Sharing the kinetic energy among the terms of the Cornell potential for strangeonium

In the continuum in three dimensions, H = −2∇² + V(r), in GeV and GeV⁻¹, for two quarks of mass 0.5, with V(r) = −0.6/r + 0.2r. Bound the lowest level E for ℓ = 0, ℓ = 1 and ℓ = 3 by splitting H into two one-term problems. Errors, in brackets, are relative to the kinetic energy.

Bounds are rounded outwards (lower ones down, upper ones up), and the scaled levels ε are rounded down. Errors come from the printed numbers.

Give each term a share x of T = −2∇². The lowest level of a sum is at least the sum of the lowest levels, which by scaling are 0.18ε/x for −0.6/r and 2·0.1^(2/3) x^(1/3) ε for 0.2r. Each ε is the level for coefficients of unit size. It depends on λ, where the centrifugal term is (λ² − ¼)/r². For −1/r, ε = −1/(1 + 2λ)². Validated node counts bound ε from below in the other cases. The best shares make ⟨T⟩ equal in the pieces' own ground states. Next, λ²/r² can have its own shares y, so that a piece's kinetic part is proportional to x(−d²/dr² − 1/(4r²)) + yλ²/r², and its own λ is λ√(y/x). The best y make the pieces agree on ⟨1/r²⟩ too. Moments are uncertified, as is a piece's slack, which is its energy in the true state minus its lowest level. Errors are measured from the middle of the true level's interval.

For ℓ = 0, λ = 0.5, and the true level has 0.756792 < E < 0.756793, ⟨T⟩ ≈ 0.432 and ⟨1/r²⟩ ≈ 0.346. With ε = −0.25 and 2.3381, equal shares give −0.0900 + 0.7996, or E ≥ 0.709 (11%), and ⟨T⟩ ≈ 0.180 and 0.533. Shares 0.322 and 0.678 give −0.1398 + 0.8851, or E ≥ 0.745 (2.7%), with ⟨T⟩ ≈ 0.434 and 0.435, and ⟨1/r²⟩ ≈ 0.434 and 0.314. With both kinds of share:
term | x | y | own λ | ε | level | ⟨1/r²⟩ | share of slack
−0.6/r | 0.22 | 0.461 | 0.72378 | −0.166929 | −0.13658 | 0.350 | 78%
0.2r | 0.78 | 0.539 | 0.41564 | 2.24226 | 0.88937 | 0.351 | 22%
This sums to E ≥ 0.7527 (0.95%), so y removes 65% of the error. The radial function exp(−½(r/b)²) has ⟨H⟩ ≈ 3/b² − 0.677028/b + 0.225676b. At b = 2.65 that is 0.4272 − 0.2555 + 0.5980, so E ≤ 0.770 (3.1%). The radial function exp(−½(r/b)^1.5) has ⟨H⟩ ≈ 1.69265/b² − 0.535788/b + 0.300915b. At b = 1.98 that is 0.431754 − 0.270600 + 0.595812, so E ≤ 0.75697 (0.041%).

For ℓ = 1, λ = 1.5, and the true level has 1.301537 < E < 1.301538, ⟨T⟩ ≈ 0.535 and ⟨1/r²⟩ ≈ 0.0766. With ε = −0.0625 and 3.36125, equal shares give −0.0225 + 1.1495, or E ≥ 1.127 (33%), and ⟨T⟩ ≈ 0.0450 and 0.766. Shares 0.145 and 0.855 give −0.07759 + 1.37463, or E ≥ 1.2970 (0.85%), with ⟨T⟩ ≈ 0.535 and 0.536, and ⟨1/r²⟩ ≈ 0.0892 and 0.0751. With both kinds of share:
term | x | y | own λ | ε | level | ⟨1/r²⟩
−0.6/r | 0.067 | 0.183 | 2.4790 | −0.0281705 | −0.075682 | 0.0765
0.2r | 0.933 | 0.817 | 1.4037 | 3.26984 | 1.376735 | 0.0768
This sums to E ≥ 1.30105 (0.091%), so y removes 89% of the error. The radial function r exp(−½(r/b)^1.7) has ⟨H⟩ ≈ 3.4308/b² − 0.38149/b + 0.3622465b. At b = 2.53 that is 0.535987 − 0.150787 + 0.916484, so E ≤ 1.30169 (0.029%).

For ℓ = 3, λ = 3.5, and the true level has 2.08664619 < E < 2.08664620, ⟨T⟩ ≈ 0.756 and ⟨1/r²⟩ ≈ 0.0248. With ε = −0.015625 and 5.05092, equal shares give −0.0056 + 1.7274, or E ≥ 1.721 (48%), and ⟨T⟩ ≈ 0.0112 and 1.15. Shares 0.061 and 0.939 give −0.04611 + 2.13119, or E ≥ 2.0850 (0.22%), with ⟨T⟩ ≈ 0.756 and 0.757, and ⟨1/r²⟩ ≈ 0.0270 and 0.0247. With both kinds of share:
term | x | y | own λ | ε | level | ⟨1/r²⟩
−0.6/r | 0.024 | 0.0688 | 5.9259 | −0.00605436 | −0.0454077 | 0.0248
0.2r | 0.976 | 0.9312 | 3.4187 | 4.98814 | 2.1319904 | 0.0248
This sums to E ≥ 2.086582 (0.0085%), so y removes 96% of the error. The radial function r³ exp(−½(r/b)^1.7) has ⟨H⟩ ≈ 5.62468454/b² − 0.2474955/b + 0.521104844b. At b = 2.73 that is 0.75469744 − 0.09065769 + 1.42261622, so E ≤ 2.0866560 (0.0013%).